Building the Kantorovich potential of four electrons on 9 sites of a square lattice

A finite lattice model has four electrons, at most one per site. The sites are A (0,0), B (1,0), C (0,1), D (1,1), E (2,1), F (0,2), G (1,2), H (2,2), J (1,3):

  A B
  C D E
  F G H
    J

The screened pair energy 200 exp(−r/5)/r is rounded to w = 164, 107, 67, 57, 40, 37, 34 at squared distances r² = 1, 2, 4, 5, 8, 9, 10. The mean occupations are ρ = A 0.7, B 0.4, C 0.5, D 0.3, E 0.6, F 0.8, G 0.2, H 0.3, J 0.2. A plan is a mixture of configurations (lists of occupied sites) with these means, and V is the least mean repulsion of any plan. No quantum state with these occupations has less.

The pair energies are
    B   C   D   E   F   G   H   J
A 164 164 107  57  67  57  40  34
B     107 164 107  57  67  57  37
C         164  67 164 107  57  57
D             164 107 164 107  67
E                  57 107 164  57
F                     164  67 107
G                         164 164
H                             107

Given any potential u on the sites, call a configuration's repulsion minus its sum of u its net energy. If c is the lowest of the 126 net energies, averaging gives V ≥ c + Σ u_i ρ_i. Start from u = 0. The lowest configuration is AEFJ, so V ≥ c = 57 + 67 + 34 + 57 + 57 + 107 = 379.

If every lowest configuration has at most k electrons in a set S, but ρ(S) > k, raising u on S by δ gains δ(ρ(S) − k), until a fuller configuration ties. Each step scans many sets for an S with a large gain. It lists the configurations that are lowest, then one that ties with them soonest and its present net energy.
1. S = CDFG has ρ = 1.8 but gets 1 from AEFJ. ADFJ has 2 there, at 489, so δ = 110. Now u = (0, 0, 110, 110, 0, 110, 110, 0, 0), c = 269, V ≥ 467.
2. S = ABCDE has ρ = 2.5 but gets 2 from ADFJ, AEFJ. BCEJ has 3 there, at 432 − 110 = 322, so δ = 53. Now u = (53, 53, 163, 163, 53, 110, 110, 0, 0), c = 163, V ≥ 493.5.
3. S = ABCFG has ρ = 2.6 but gets 2 from ADFJ, AEFJ, BCEJ. ACEG has 3 there, at 559 − 53 − 163 − 53 − 110 = 180, so δ = 17. Now u = (70, 70, 180, 163, 53, 127, 127, 0, 0), c = 129, V ≥ 503.7.
4. S = AB has ρ = 1.1 but gets 1 from ACEG, ADFJ, AEFJ, BCEF, BCEJ. ABFG has 2 there, at 576 − 70 − 70 − 127 − 127 = 182, so δ = 53. Now u = (123, 123, 180, 163, 53, 127, 127, 0, 0), c = 76, V ≥ 509.
5. S = DEH has ρ = 1.2 but gets at most 1 from ABFG, ACEG, ADFJ, AEFJ, BCEF, BCEJ. ADFH has 2 there, at 495 − 123 − 163 − 127 = 82, so δ = 6. Now u = (123, 123, 180, 169, 59, 127, 127, 6, 0), c = 70, V ≥ 510.2.
6. S = AB has ρ = 1.1 but gets 1 from ACEG, ADFH, ADFJ, AEFJ, BCEF, BCEJ. ABFH has 2 there, at 452 − 123 − 123 − 127 − 6 = 73, so δ = 3. Now u = (126, 126, 180, 169, 59, 127, 127, 6, 0), c = 67, V ≥ 510.5.

The lowest configurations can now be mixed into ρ, and such a plan attains the bound:
probability | configuration | repulsion | sum of u
0.3 | BCEF | 107 + 107 + 57 + 67 + 164 + 57 = 559 | 492
0.2 | ACEG | 164 + 57 + 57 + 67 + 107 + 107 = 559 | 492
0.2 | ADFH | 107 + 67 + 40 + 107 + 107 + 67 = 495 | 428
0.1 | ABFH | 164 + 67 + 40 + 57 + 57 + 67 = 452 | 385
0.1 | ADFJ | 107 + 67 + 34 + 107 + 67 + 107 = 489 | 422
0.1 | AEFJ | 57 + 67 + 34 + 57 + 57 + 107 = 379 | 312
Hence V = 0.3·559 + 0.2·559 + 0.2·495 + 0.1·452 + 0.1·489 + 0.1·379 = 510.5, which is 170.81 below the mean field, Σ_{i<j} w_ij ρ_i ρ_j = 681.31. Relative to that 170.81, the gap was 77% initially, 25% after step 1, 4.0% after step 3 and 0.18% after step 5.

Other starting points would have given:
trial potential | u, rounded | lowest | V ≥ | gap
the Hartree potential Σ_{j≠i} w_ij ρ_j | 298, 365, 428, 485, 293, 292, 447, 318, 272 | BCGH | 363.7 | 86%
the Fermi–Amaldi potential, 3/4 of Σ_{j≠i} w_ij ρ_j | 223, 274, 321, 364, 220, 219, 335, 238, 204 | BCHJ | 406.8 | 61%
the potential of ρ less the one unit of charge nearest the site (its own first) | 249, 267, 346, 370, 227, 260, 316, 203, 175 | BCEG | 474.4 | 21%